7 repelling beads joined by 9 springs

Classical beads a to g move in three dimensions. Each of the springs ab, ag, bc, bf, bg, cd, cf, de, ef has the energy r²/2, and each of the 21 pairs of beads adds 1/r², r being their distance. Springs can cross. Enclose the lowest energy E₀.

Bounds are rounded outwards (lower ones down, upper ones up), the best c down, and energies in other dimensions up. Gaps come from the printed bounds.

For any w > 0, 1/r² ≥ m(w) − wr²/2 with m = √(2w), and equality at w = 2/r⁴. Giving each pair a weight w leaves Σ m(w) plus a quadratic form in the positions, with the matrix Ω = L − L(w), where L is the springs' graph Laplacian and L(w) that of the weights. So Ω ⪰ 0 proves E₀ ≥ Σ m(w).

Equal weights. The degrees are 2, 4, 3, 2, 2, 3, 2, and det(λ − L) = λ(λ − 3)(λ² − 7λ + 11)(λ³ − 8λ² + 16λ − 7). Its lowest nonzero root, 0.6086, must cover the eigenvalue 7w of L(w), so w = 0.08694 (rounded down) and E₀ ≥ 8.75.

Paths. There are 9, 8, 4 pairs at graph distances D = 1, 2, 3. Try w = c/D⁴. By Cauchy–Schwarz a pair's r² is at most D times the sum of r² along a shortest path, so it loads each spring there by c/D³, shared equally among such paths. The loads, divided by c, are
bc bf: 1 + 3/8 + 2/27 = 1.4491
ab bg cd ef: 1 + 2/8 + 2/27 = 1.3241
cf de: 1 + 1/8 = 1.125
ag: 1
Loads up to 1 keep Ω ⪰ 0, so c ≈ 0.6901. The unrounded c gives m ≈ 1.1748, 0.2937, 0.1305 and E₀ ≥ 13.44. Testing Ω directly allows c = 0.7318, for 13.84.

Free weights. E is convex in the Gram matrix of the beads, so its minimum in 6 dimensions is easy to find, and its unrounded distances give the best w, here rounded down.
pairs | D | r | w | m
ab bg | 1 | 1.290 | 0.722 | 1.20167
ag | 1 | 1.168 | 1.07 | 1.46287
bc bf | 1 | 1.332 | 0.635 | 1.12694
cd ef | 1 | 1.315 | 0.669 | 1.15672
cf | 1 | 1.211 | 0.93 | 1.36382
de | 1 | 1.262 | 0.789 | 1.25618
ac af cg fg | 2 | 2.483 | 0.0525 | 0.32404
bd be | 2 | 2.579 | 0.0451 | 0.30033
ce df | 2 | 1.805 | 0.188 | 0.61319
ad ae dg eg | 3 | 3.751 | 0.0101 | 0.14213
Ω has the diagonal 0.083, 1.196, 0.473, 0.289, 0.289, 0.473, 0.083, and exact elimination finds only the positive pivots 0.08, 0.262, 0.304, 0.005, 0.02, 0.001. So E₀ ≥ 14.7452. Weights of 14 digits (<0.01 s) give 14.755057, and with the best of 150 descents in 3D,
14.755057 ≤ E₀ ≤ 14.755058.

Relative to the upper bound, the gap is 41% with equal weights, 8.9% with paths, 6.2% with the best c and under 0.0001% with free weights. The relaxed optimum spans 3 dimensions (numerically), with Σx² = 14.3, 1.53, 0.682 along its principal axes. The best energies found in 1D (18.2156) and in 2D (14.7644) obey the same bound.